Exactly solvable pieces for the SU(3) Heisenberg model on a modulated body-centred cubic lattice, J = (3/4, 1/3, 1)

SU(3) spins, each with three colours, sit on an infinite body-centred cubic lattice with a periodic pattern of couplings. Its 3D cell has four sites (A1, A2, B1, B2), and A2(1,0,0) is A2 shifted by (1,0,0) cells. Each cell's 16 bonds form three symmetry classes:
class 1, J₁ = 3/4: A1–A2, A1–A2(1,0,0), A1–A2(1,1,0), A1–A2(1,1,1) (making a connected net)
class 2, J₂ = 1/3: A1–B1, A1–B1(0,0,1), A1–B1(0,1,1), A1–B1(1,1,1), A2–B2, A2–B2(−1,0,0), A2–B2(0,1,0), A2–B2(0,1,1) (making separate nets)
class 3, J₃ = 1: B1–B2, B1–B2(0,1,0), B1–B2(0,0,−1), B1–B2(1,1,0) (making a connected net)
H = Σ J Pᵢⱼ counts each bond once, and Pᵢⱼ swaps two sites' colours. Bound the ground-state energy per site, e.

Decimal bounds are rounded outwards (lower ones down, upper ones up). Gaps and percentages come from the printed numbers.

Let pₖ be the mean of ⟨P⟩ over class k. The classes have 1, 2 and 1 bonds per site, so e = (3/4)p₁ + (2/3)p₂ + p₃. An operator inequality on a small piece, averaged over its symmetry copies, constrains p₁, p₂ and p₃ in any state. Minimizing e under such constraints gives a lower bound. A piece's sites are numbered as listed. The sum C of all swaps within a set equals Σ (column − row) over the boxes of its Young diagram, which has at most three rows, and subsets' diagrams combine by the Littlewood–Richardson rule. Diagrams are given by row lengths, in the order of the C terms.

Single bonds allow −1 ≤ p₁, p₂, p₃ ≤ 1, so e ≥ −29/12, with the optimum p = (−1, −1, −1).

Stars.
(a) On the four-arm star {A1, A2, A2(1,0,0), A2(1,1,0), A2(1,1,1)}, P₁₂+P₁₃+P₁₄+P₁₅ = C(1…5) − C(2…5) has minimum −2, at [2,2,1] [2,2] (C = −2, 0) and [3,1,1] [3,1] (C = 0, 2), and next −1, at [4,1] [4] (C = 5, 6). Its four bonds of class 1 give 4p₁ ≥ −2, which the last optimum's −4 violates.
(b) The four-arm star {B1, B2, B2(0,1,0), B2(0,0,−1), B2(1,1,0)} has the levels of (a). Its four bonds of class 3 give 4p₃ ≥ −2, which the last optimum's −4 violates.
(c) On the eight-arm star {A1, A2, B1, A2(1,0,0), B1(0,0,1), A2(1,1,0), B1(0,1,1), A2(1,1,1), B1(1,1,1)}, P₁₂+P₁₃+P₁₄+P₁₅+P₁₆+P₁₇+P₁₈+P₁₉ = C(1…9) − C(2…9) has minimum −2, at [4,4,1] [4,4] (C = 6, 8), [5,3,1] [5,3] (C = 8, 10), [6,2,1] [6,2] (C = 12, 14) and others, and next −1. Its bonds 1–2, 1–4, 1–6, 1–8 (class 1) and 1–3, 1–5, 1–7, 1–9 (class 2) give 4p₁ + 4p₂ ≥ −2, which the last optimum's −8 violates.
By (a), (b) and (c), e = (1/48)(4p₁) + (1/4)(4p₃) + (1/6)(4p₁ + 4p₂) ≥ −1/24 − 1/2 − 1/3 = −7/8, now at p = (−1/2, 0, −1/2).

Complete multipartite pieces.
(d) On the square {A1, B2, A2, A2(1,0,0)} (opposite corners first), P₁₃+P₁₄+P₂₃+P₂₄ = C(1…4) − C(3,4) − C(1,2) has minimum −2, at [2,1,1] [2] [1,1] (C = −2, 1, −1) and [2,2] [2] [2] (C = 0, 1, 1), up to swapping like groups of sites, and next 0, for example at [2,1,1] [1,1] [1,1] (C = −2, −1, −1). Its bonds 1–3, 1–4 (class 1) and 2–3, 2–4 (class 2) give 2p₁ + 2p₂ ≥ −2, which the last optimum's −1 satisfies.
They gain nothing, as p = (−1/2, 0, −1/2) still satisfies all 5 inequalities kept for these pieces. The others aren't listed here.

Trial states give upper bounds.
A group of n sites, antisymmetrized in n colours, has P = −1 inside. Between groups of n and m sites with s colours in common, ⟨P⟩ = s/(nm).
Colour {A1, A2(1,1,1)} with 1,2, {A2, A1(−1,−1,0)} with 1,3, {B1, B2(0,0,−1)} with 1,3, {B2, B1(0,0,1)} with 2,3, {A1(0,0,1), A2(1,0,1)} with 2,3 and {B2(0,0,1), B1(0,0,2)} with 1,2, and repeat by (1,2,1), (1,1,−1) and (1,0,0). Then p₁ = (3 × (−1) + 8 × 1/4 + 1/2)/12 = −1/24, p₂ = (17 × 1/4 + 7 × 1/2)/24 = 31/96 and p₃ = (3 × (−1) + 9 × 1/4)/12 = −1/16, so e ≤ 35/288 < 0.1216.
Colour {A1, A2, A1(−1,−1,0)} with 1,2,3, {B1, B1(0,0,−1), B2(0,0,−1)} with 1,2,3, {B2, B1(0,0,1), B2(0,0,1)} with 1,2,3 and {A1(0,0,1), A2(0,0,1), A2(1,1,1)} with 1,2,3, and repeat by (1,2,1), (1,1,−1) and (1,0,0). Then p₁ = (4 × (−1) + 8 × 1/3)/12 = −1/9, p₂ = 1/3 and p₃ = (4 × (−1) + 8 × 1/3)/12 = −1/9, so e ≤ 1/36 < 0.0278.
Random colours have e = 29/36, and the second state gains 7/9 on that.

Each row keeps the pieces above it, except in the last column. Gaps run from the exact fractions above to the 1/36 of the second state, relative to that gain.
pieces added | inequalities kept for these pieces (the strongest for each left side) | e ≥ | gap | e ≥ from these and single bonds
single bonds | 6 | −2.4167 | 314% | −2.4167
stars | 13 | −0.8750 | 116% | −0.8750
complete multipartite pieces | 5 | −0.8750 | 116% | −1.7500
The last column also rests on:
  for complete multipartite pieces, e = (1/12)p₁ + p₃ + (1/3)(2p₁ + 2p₂) ≥ −1/12 − 1 − 2/3 = −7/4
Of the inequalities kept in all rows together, 14 aren't printed above, as no bound in the table needs them.

So −0.8750 ≤ e ≤ 0.0278. The second state leaves slack 14/9 in (a), 14/9 in (b) and 26/9 in (c). Multiplied by 1/48, 1/4 and 1/6, that is 4%, 43% and 53% of the gap of 65/72. With e ≤ 1/36, the inequalities above force p₁ ≥ −0.500; −0.500 ≤ p₃ ≤ 0.403.

With unweighted pieces alone, the bound depends on the number of colours as follows:
colours | inequalities that decide | e ≥
2 | 4p₁ ≥ −1 (four-arm star); 4p₃ ≥ −1 (four-arm star); 4p₁ + 4p₂ ≥ −1 (eight-arm star) | −7/16
3 | 4p₁ ≥ −2 (four-arm star); 4p₃ ≥ −2 (four-arm star); 4p₁ + 4p₂ ≥ −2 (eight-arm star) | −7/8
4 | 4p₁ ≥ −3 (four-arm star); 4p₃ ≥ −3 (four-arm star); 4p₁ + 4p₂ ≥ −3 (eight-arm star) | −21/16
5 | p₁ ≥ −1 (bond); p₃ ≥ −1 (bond); 4p₁ + 4p₂ ≥ −4 (eight-arm star) | −7/4
6 | p₁ ≥ −1 (bond); p₃ ≥ −1 (bond); 4p₁ + 4p₂ ≥ −5 (eight-arm star) | −23/12
8 | p₁ ≥ −1 (bond); p₃ ≥ −1 (bond); 4p₁ + 4p₂ ≥ −7 (eight-arm star) | −9/4